Positive kernels for the spin-½ chain with Heisenberg couplings 1/r⁴ and short-range Ising bonds

Each site n ∈ ℤ has a spin Sₙ of length ½ (ħ = 1), and

H = Σₙ Σᵣ J(r) Sₙ·Sₙ₊ᵣ + Σₙ [SᶻₙSᶻₙ₊₁],

with J(r) = 1/r⁴ for every r ≥ 1. Bound the ground-state energy per site, e, with no cut-off on the range.

Bounds are rounded outwards (lower ones down, upper ones up), and each term of a lower bound, such as the self-energy, is rounded down. Gaps and percentages come from the printed numbers.

For a block of ℓ adjacent spins with total spin T, let Q(ℓ) = T² ≥ 0. Summed over positions, it holds each pair at distance r < ℓ with weight 2(ℓ − r), and each Sₙ² with weight ℓ. Since J = 1, 1/16, 1/81, 1/256, 1/625, 1/1296, … is convex, the numbers a(ℓ) = [J(ℓ − 1) − 2J(ℓ) + J(ℓ + 1)]/2 are positive: a(4) ≈ 0.00307, a(5) ≈ 0.000739, a(6) ≈ 0.000237, a(7) ≈ 0.0000914, …. Per site, the sum of a(ℓ)Q(ℓ) over ℓ ≥ 4 is ½G(0) Sₙ² + Σᵣ G(r) Sₙ·Sₙ₊ᵣ, where G equals J for r ≥ 3 and continues inwards along a straight line, G(2) = 431/20736, G(1) = 101/3456 and G(0) = 781/20736. G is called a positive kernel because this operator is nonnegative. Odd blocks have half-integer spin and Q ≥ 3/4, so it is even at least (3/4)[a(5) + a(7) + …] ≥ 0.0006.

Taking that operator out of H leaves J − G = 3355/3456 at r = 1 and 865/20736 at r = 2, the short-range terms, and the self-energy −(781/41472) Sₙ² = −781/55296. Apart from that constant, this is the sum of the translates of

K = (3355/6912) (S₁·S₂ + S₂·S₃) + (865/20736) S₁·S₃ + (1/2) (Sᶻ₁Sᶻ₂ + Sᶻ₂Sᶻ₃),

and so at least K's lowest level per site. The sectors of K begin at −0.6584 for total Sᶻ = ±½ (3 states) and 41731/82944 ≈ 0.503 for ±3/2 (1). So e ≥ −0.6584 − 0.0142 + 0.0006 = −0.672.

A matrix-product state of bond dimension 24, with blocks of over 49 spins bounded piecewise by Cauchy–Schwarz, gives e ≤ −0.606. It has ⟨Q(4)⟩ = 0.94, ⟨Q(5)⟩ = 1.20, ⟨Q(6)⟩ = 1.18, ⟨Q(7)⟩ = 1.43 and ⟨Q(12)⟩ = 1.85. Its Σ a(ℓ)[⟨Q(ℓ)⟩ − min Q(ℓ)] over 4 ≤ ℓ ≤ 49 is 0.0037, which is 6% of the gap from −0.606 down to −0.672.

Using only blocks with ℓ ≥ 6 gives G(0), …, G(4) ≈ 0.00574, 0.00491, 0.00409, 0.00326, 0.00243, so J − G ≈ 0.9951, 0.0584, 0.0091, 0.0015. Sharing each remaining term unevenly among its copies on five spins gives

K = 0.2 S₁·S₂ + 0.29755 S₂·S₃ + 0.29755 S₃·S₄ + 0.2 S₄·S₅ + 0.0584 S₂·S₄ + 0.00455 S₁·S₄ + 0.00455 S₂·S₅ + 0.0015 S₁·S₅ + 0.1 Sᶻ₁Sᶻ₂ + 0.4 Sᶻ₂Sᶻ₃ + 0.4 Sᶻ₃Sᶻ₄ + 0.1 Sᶻ₄Sᶻ₅.

The sectors of K begin at −0.6306 for total Sᶻ = ±½, −0.320 for ±3/2 and 20641/40000 ≈ 0.516 for ±5/2. So e ≥ −0.6306 − 0.0022 (self-energy) − 0.0001 (rounding of the couplings) = −0.6329, leaving out the odd blocks' gain of about 0.00009.

Below, couplings that fit in a cluster are bounded by minimizing over density matrices with equal left and right marginals. The longer ones are each set to their least value, −0.75 J(r), or absorbed in a kernel that equals J at those distances. It is the straight line, or an optimized one that may hold any squares of weighted sums of 25 adjacent spins and reweight the odd blocks. A gap is the distance to −0.606 as a fraction of |e| ≈ 0.606.

spins | ΣJ beyond the cluster | bond by bond | gap | straight line | gap | optimized | gap | its time
3 | 0.020 | −0.683 | 13% | −0.672 | 11% | −0.672 | 11% | 0.1 s
4 | 0.0075 | −0.679 | 12% | −0.672 | 11% | −0.672 | 11% | 0.2 s
5 | 0.0036 | −0.634 | 4.6% | −0.632 | 4.3% | −0.632 | 4.3% | 0.2 s
6 | 0.0020 | −0.634 | 4.6% | −0.632 | 4.3% | −0.632 | 4.3% | 0.2 s
7 | 0.0012 | −0.620 | 2.3% | −0.620 | 2.3% | −0.620 | 2.3% | 0.5 s
8 | 0.00078 | −0.620 | 2.3% | −0.620 | 2.3% | −0.620 | 2.3% | 3 s

Altogether −0.620 ≤ e ≤ −0.606. The lower bound comes from the table's optimized entry for eight spins, by a separate certificate that is not printed. On eight spins the treatment of the far bonds hardly matters. The kernels there, and the uncertified means of Sₙ·Sₙ₊ᵣ, are:

r | J | straight-line G | optimized G | mean with the optimized G | in the trial state
0 | – | 0.00098 | 0.00103 | – | –
1 | 1.0 | 0.00089 | 0.00092 | −0.437 | −0.420
2 | 0.063 | 0.00079 | 0.00084 | 0.206 | 0.203
3 | 0.012 | 0.00070 | 0.00073 | −0.199 | −0.178
4 | 0.0039 | 0.00061 | 0.00064 | 0.167 | 0.152
5 | 0.0016 | 0.00052 | 0.00055 | −0.199 | −0.146
6 | 0.00077 | 0.00043 | 0.00045 | 0.206 | 0.139
7 | 0.00042 | 0.00034 | 0.00036 | −0.437 | −0.137